Ground-state bootstrap of three planar rotors with gear-like coupling

The angles φⱼ have period 2π, and nⱼ = −i ∂/∂φⱼ has no cut-off. H = n₁² + n₂² + n₃² + V, with
  V = −3 cos(φ₁ + φ₃) − 3 cos(φ₂ + φ₃) − 4 cos 3φ₁ − 4 cos 3φ₂.
Bound the ground energy E₀ on both sides.

Bounds are rounded outwards (lower ones down, upper ones up). Gaps and growth factors come from the printed numbers.

The ground state is invariant under (φ₁, φ₂, φ₃) → (−φ₁, −φ₂, −φ₃) and (φ₁, φ₂) → (φ₂, φ₁). For an angle θ, write i[H, θ] = 2κm with [θ, m] = i, and V′ = i[m, V]. The stationarity of m sin tθ is the recursion 2κt⟨m cos tθ m⟩ = ⟨V′ sin tθ⟩ − ½κt³⟨cos tθ⟩. For instance, at t = 1:
  θ = 3φ₁: κ = 9, m = (1/3)n₁, V′ = sin(φ₁ + φ₃) + 4 sin 3φ₁
    ⟨m cos θ m⟩ = (4 − 9⟨cos 3φ₁⟩ + ⟨cos(2φ₁ − φ₃)⟩ − ⟨cos(4φ₁ + φ₃)⟩ − 4⟨cos 6φ₁⟩)/36
  θ = φ₁ + φ₃: κ = 2, m = 0.5n₁ + 0.5n₃, V′ = 3 sin(φ₁ + φ₃) + 1.5 sin(φ₂ + φ₃) + 6 sin 3φ₁
    ⟨m cos θ m⟩ = (6 − 4⟨cos(φ₁ + φ₃)⟩ + 3⟨cos(φ₁ − φ₂)⟩ + 12⟨cos(2φ₁ − φ₃)⟩ − 6⟨cos(2φ₁ + 2φ₃)⟩ − 3⟨cos(φ₁ + φ₂ + 2φ₃)⟩ − 12⟨cos(4φ₁ + φ₃)⟩)/16

For a real periodic F, H is the local energy ε = (H exp F)/exp F plus a positive form in the operators ∂ⱼ − ∂ⱼF. Take
  F = 0.4 cos(φ₁ + φ₃) + 0.4 cos(φ₂ + φ₃) + 0.3 cos 3φ₁ + 0.3 cos 3φ₂
  ∂₁F = −0.4 sin(φ₁ + φ₃) − 0.9 sin 3φ₁
  ∂₂F = −0.4 sin(φ₂ + φ₃) − 0.9 sin 3φ₂
  ∂₃F = −0.4 sin(φ₁ + φ₃) − 0.4 sin(φ₂ + φ₃)
  ε = −1.13 − 2.2 cos(φ₁ + φ₃) − 0.16 cos(φ₁ − φ₂) − 2.2 cos(φ₂ + φ₃) − 1.3 cos 3φ₁ − 0.36 cos(2φ₁ − φ₃) − 1.3 cos 3φ₂ − 0.36 cos(2φ₂ − φ₃) + 0.16 cos(2φ₁ + 2φ₃) + 0.16 cos(φ₁ + φ₂ + 2φ₃) + 0.16 cos(2φ₂ + 2φ₃) + 0.36 cos(4φ₁ + φ₃) + 0.36 cos(4φ₂ + φ₃) + 0.405 cos 6φ₁ + 0.405 cos 6φ₂
A sum of squares proves ε ≥ −7.3, so E₀ ≥ −7.3.

At level L, an operator O combines products of up to L of V's exponentials, and of up to L − 1 with one nⱼ. Every state has ⟨O†O⟩ ≥ 0, and the ground state is stationary and has ⟨O†[H, O]⟩ ≥ 0 too. The least and greatest ⟨H⟩ that they allow bound E₀, by exactly checked semidefinite duals. The gap is from the lower bound to the best trial energy, relative to the energy gained from V, −E₀ ≈ 4.97.

L | operators | lower, from ⟨O†O⟩ alone | lower | upper | gap | seconds
1 | 12 | −6.57 | −5.96 | none | 0.20 | 0.1
2 | 68 | −5.15 | −5.042 | 1.96 | 0.015 | 3

Trial states give E₀ ≤ −4.82 (a product state) and E₀ ≤ −4.969 (all |nⱼ| ≤ 13). With constraints left out at level 2:

restriction | lower | distance from the best trial energy grows by
no exponential multiplies an nⱼ | −5.28 | ×4.3
only multiples of one term's angle | −5.17 | ×2.8
no product of two exponentials | −5.26 | ×4.0
no new operator uses 3φ₁ or 3φ₂ | −5.59 | ×8.5
no new operator uses φ₁ + φ₃ or φ₂ + φ₃ | −5.34 | ×5.1

The constraints bound other means too. The last two columns are uncertified.

mean of | certified at level 2, with ⟨H⟩ ≤ the trial energy | an optimum of ⟨O†O⟩ ≥ 0 at level 1 | product state
cos(φ₁ + φ₃) | [0.740, 0.798] | 0.79 | 0.77
cos 3φ₁ | [0.424, 0.505] | 0.53 | 0.48
n₁² | [1.15, 1.54] | 0.92 | 1.46
n₁n₂ | [−0.11, 0.04] | −0.0081 | 0 within 10⁻⁴
n₃² | [0.63, 0.80] | 0.58 | 0.76

Second-order perturbation theory gives −6.28, which is provably too low. The harmonic approximation min V + ½Σω, with min V ≈ −14 and ω ≈ 3.31, 8.83, 8.89, gives −3.485, which is provably too high.